The spatial extent of BrF from energy bounds alone

BrF has a bond of 1.77 Å, with z pointing from Br to F. Ĥ is the Coulomb Hamiltonian of 10 electrons (34 more are frozen) in 8 orbitals: 4π⁴ 10σ² 5π⁴ of Hartree–Fock (RHF) in cc-pVTZ, and the span of their 3 most occupied MP2 natural virtuals. Its rounded integrals define a finite-basis problem, not the continuum one. Energies are in mEh, with totals counted from E(RHF) = −2671.865 Eh. The Fock levels are 4π −691 (91% on F), 10σ −660 (63% on F), 5π −453 (91% on Br), 11σ 246 (67% on Br) and 6π 1076. Percentages are uncertified weights of orbitals on atoms and, below, of vectors in excitations i → a of the RHF determinant (only the largest are listed).

ψ is the lowest of 326 ¹A₁ states (in C₂v), and A is the spatial extent, Σr² over the 10 active electrons, about the centre of nuclear charge (in a₀²). Operators are projected on these states. Enclose ⟨A⟩ in ψ from the concavity of the lowest energy of Ĥ + λA, using a sharp floor under the second level and these trial states, found anew at each λ in fixed orbitals: configuration interaction truncated by excitation rank. Bounds are rounded outwards. Widths are taken from the printed bounds; other table entries, intermediate steps and diagnostics use unrounded values.

As exceptions, the worked example's bounds on ⟨A⟩, its δ, each λ* and ratios quoted in the text come from the printed numbers. The Ritz bound U is rounded up, and Temple's L down.

Shell by shell, RHF gives 4×8.181 (4π) + 2×7.732 (10σ) + 4×5.931 (5π) ≈ 71.91. A's spectrum lies between A₋ = 63.4 and A₊ = 83.5. With ψ as a trial state, the lowest ¹A₁ level of Ĥ + λ(A − 71.9) obeys E₀(λ) ≤ E₀(0) + λ(⟨A⟩ − 71.9). So ⟨A⟩ is enclosed by a Ritz bound U ≥ E₀(0) and Temple's L = E − σ²/(β − E) ≤ E₀(±λ), where E and σ are a trial state's mean energy and spread. β is the second level (at λ = 0, 51% 4π 5π → 11σ²) rounded down, and is proved by an untimed Cholesky factorization after lifting the lowest state. λ is in mEh per a₀².

CISDT (127 functions) has U = −87.0. At λ = 50, L = −103.31 − 120.37²/(386 + 103.31) ≈ −133.0, so ⟨A⟩ ≥ 71.9 + (−133.0 + 87.0)/50 ≈ 70.9. At λ = −50, L = −94.75 − 111.02²/(646 + 94.75) ≈ −111.4, so ⟨A⟩ ≤ 71.9 + (−87.0 + 111.4)/50 ≈ 72.4.
λ | E | σ | β | L | ⟨A⟩
−200 | −218.7 | 115 | 477 | −237.6 | ≤ 72.7
−100 | −121.3 | 110 | 703 | −136.2 | ≤ 72.4
−50 | −94.7 | 111 | 646 | −111.4 | ≤ 72.4
−20 | −87.6 | 113 | 599 | −106.1 | ≤ 72.9
−10 | −86.9 | 113 | 582 | −106.1 | ≤ 73.9
0 | −87.0 | 114 | 553 | −107.5 | –
10 | −88.2 | 115 | 522 | −110.1 | ≥ 69.5
20 | −90.4 | 116 | 489 | −113.8 | ≥ 70.5
50 | −103.3 | 120 | 386 | −133.0 | ≥ 70.9
100 | −149.7 | 128 | 183 | −198.9 | ≥ 70.7
200 | −390.3 | 141 | −383 | −3100.4 | ≥ 56.8

Summed over excited states, the uncertified curvature −E₀″(0) is χ = 2×1.21²/652 (47% 10σ → 11σ) + 2×1.05²/662 (41% 10σ → 11σ) + 2×0.484²/1259 (68% 5π → 6π) + 2×0.845²/1644 (65% 4π → 6π) + … ≈ 0.00963. If the uncertainty δ = U − L(0) = 20.5 and χ stayed constant, ±λ would give a width of 2δ/λ + χλ, which is least, 1.3, at λ* = √(41.0/0.00963) ≈ 65. Of the actual 1.5, rounding aside, about 58% comes from the errors of L, 34% from curvature and the rest from the error of U.

For each trial space, trying round λ in a range set by λ*, the excitation gap and A's spread, and with the width in units of 0.0843, the distance from RHF's 71.9093 to the uncertified true 71.8250:
trial | dimension | ms each | δ | λ* | best λ tried | lower | upper | width
RHF | 1 | <0.1 | 440 | 300 | 50, −100 | A₋ | 76 | 150
CISD | 43 | 0.4 | 29 | 78 | 50, −100 | 70.7 | 72.5 | 21
CISDT | 127 | 1 | 20 | 65 | ±50 | 70.9 | 72.4 | 18
CISDTQ | 249 | 4 | 1.1 | 15 | ±20 | 71.66 | 71.97 | 3.7
CISDTQ5 | 308 | 7 | 0.10 | 4.6 | ±5 | 71.779 | 71.869 | 1.1

From CISDT to CISDTQ5, δ shrinks 200-fold and the width 17-fold. The RHF value, 71.9093, is first excluded by CISDTQ5, and that proves that correlation in this space lowers ⟨A⟩ by 0.040 to 0.131 a₀². Of the uncertified shift, −0.0843, changes of occupation (chiefly 4π −0.025, 10σ −0.041, 5π −0.010, 11σ +0.043 and 6π +0.032) supply −0.0728. The other −0.0115 is off-diagonal, A_pq times the density matrix, with its largest terms from 4π–6π (4×0.588×0.0131 ≈ 0.031), 4π–5π (4×0.968×(−0.00595) ≈ −0.023) and 5π–6π (4×0.472×(−0.00608) ≈ −0.011).

Varying Br–F, with new orbitals, CISDTQ5 gives:
Br–F | RHF value | β − U | δ | λ | lower | upper
1.50 Å | 60.449 | 787 | 0.038 | ±5 | 60.394 | 60.431
1.77 Å | 71.909 | 643 | 0.10 | ±5 | 71.779 | 71.869
2.10 Å | 88.175 | 364 | 0.34 | ±5 | 87.58 | 87.96
2.40 Å | 105.321 | 198 | 1.0 | ±5 | 103.60 | 104.55
2.80 Å | 131.825 | 88 | 4.1 | 10, −5 | 127.4 | 129.7

So ⟨A⟩ rises at each step from 1.50 Å to 2.80 Å.